Spectral gap of wires joined as a square antiprism

The wires are AB, AG, AH, BD, BH, CD, CE, DE, DF, EF, EG, FG, FH, GH of length 1; AC, BC of length 2. The Hamiltonian is −d²/dx², with ψ continuous and outgoing slopes that add up to zero at each vertex, so λ₁ = 0. Bound the gap λ₂. How far does it fall when a wire is cut at its midpoint?

Bounds are rounded outwards (lower ones down, upper ones up). Percentages and ratios come from the printed bounds.

The closed walk AHFEDFGHBDCEGACBA uses every wire once, so the graph can be cut open into a ring of length 18: λ₂ ≥ π²/81 ≥ 0.121.

From above, take ψ linear on each wire, with A = −5, B = 0, C = 10, D = 5, E = 3, F = −3, G = −6, H = −7.

wire | ℓ | ∫ψ′² | ∫ψ | ∫ψ²
AB | 1 | 25 | −5/2 | 25/3
AC | 2 | 225/2 | 5 | 50
AG | 1 | 1 | −11/2 | 91/3
AH | 1 | 4 | −6 | 109/3
BC | 2 | 50 | 10 | 200/3
BD | 1 | 25 | 5/2 | 25/3
BH | 1 | 49 | −7/2 | 49/3
CD | 1 | 25 | 15/2 | 175/3
CE | 1 | 49 | 13/2 | 139/3
DE | 1 | 4 | 4 | 49/3
DF | 1 | 64 | 1 | 19/3
EF | 1 | 36 | 0 | 3
EG | 1 | 81 | −3/2 | 9
FG | 1 | 9 | −9/2 | 21
FH | 1 | 16 | −5 | 79/3
GH | 1 | 1 | −13/2 | 127/3
all | 18 | 1103/2 | 3/2 | 1336/3

With its mean removed, λ₂ ≤ (1103/2)/(1336/3 − (3/2)²/18) = 13236/10685 ≤ 1.239.

On all such functions, ∫ψ′² − 1.23∫ψ² has the diagonal (1.45, 1.45, 0.54, 2.36, 2.36, 2.36, 2.36, 2.36) and the off-diagonals −1.205 for ℓ = 1 and −0.91 for ℓ = 2. Of its pivots 1.45, 0.449, −6.22, 4.31, 2.59, 1.44, 1.21, 0.062, one is negative, so these functions' gap exceeds 1.23. The rest of a general ψ vanishes at the vertices, adds its energy without a cross term, and costs at least π²/4. By Cauchy–Schwarz, 1/λ₂ ≤ 1/1.23 + 4/π², so λ₂ ≥ 0.8208. Dividing the wires into equal elements, the same two arguments give:

length | nodes | lower | upper | width/upper | time
1 | 10 | 1.02 | 1.15 | 11% | 2 ms
1/2 | 28 | 1.041 | 1.071 | 2.8% | 2 ms
1/4 | 64 | 1.0458 | 1.0529 | 0.67% | 5 ms
1/8 | 136 | 1.0467 | 1.0486 | 0.18% | 20 ms

On a wire of length ℓ, a solution of energy k² is fixed by its end values, which allows an exact count. The number of levels below k² is Σ⌊kℓ/π⌋ plus the number of negative Gaussian pivots of the vertex matrix with diagonal Σ cot kℓ and off-diagonals −1/sin kℓ.

Here every kℓ is below π, so only the pivots count.

k | pivots, A to H | count
1.0232 | 1.31, 0.271, −17.5, 3.53, 2.45, 1.33, 0.996, 0.0025 | 1
1.0233 | 1.31, 0.270, −17.6, 3.52, 2.45, 1.33, 0.994, −0.00062 | 2

The count alone gives 1.04693 ≤ λ₂ ≤ 1.04715, and its lower bound is 8.7 times the first one.

A cut only removes a constraint, so it cannot raise λ₂. The same count is repeated for each wire.

cut | trial ψ at its vertices | new λ₂ ≥ | new λ₂ ≤ | change of midpoint
AC | −5, 10 | 0.65196 | 0.65197 | −38%
BC | 0, 10 | 0.75179 | 0.75180 | −28%
EG | 3, −6 | 0.77899 | 0.77900 | −26%
DF | 5, −3 | 0.79881 | 0.79882 | −24%
BH | 0, −7 | 0.76574 | 0.76575 | −27%
CE | 10, 3 | 0.69084 | 0.69085 | −34%
EF | 3, −3 | 0.91813 | 0.91814 | −12%
AB | −5, 0 | 0.83649 | 0.83650 | −20%
BD | 0, 5 | 0.75181 | 0.75182 | −28%
CD | 10, 5 | 0.80218 | 0.80219 | −23%
FH | −3, −7 | 0.84442 | 0.84444 | −19%
FG | −3, −6 | 1.0021 | 1.0022 | −4.3%
AH | −5, −7 | 0.91849 | 0.91850 | −12%
DE | 5, 3 | 0.98197 | 0.98198 | −6.2%
AG | −5, −6 | 0.78653 | 0.78654 | −25%
GH | −6, −7 | 1.0225 | 1.0226 | −2.3%

Among these, the largest fall is 38%, for AC.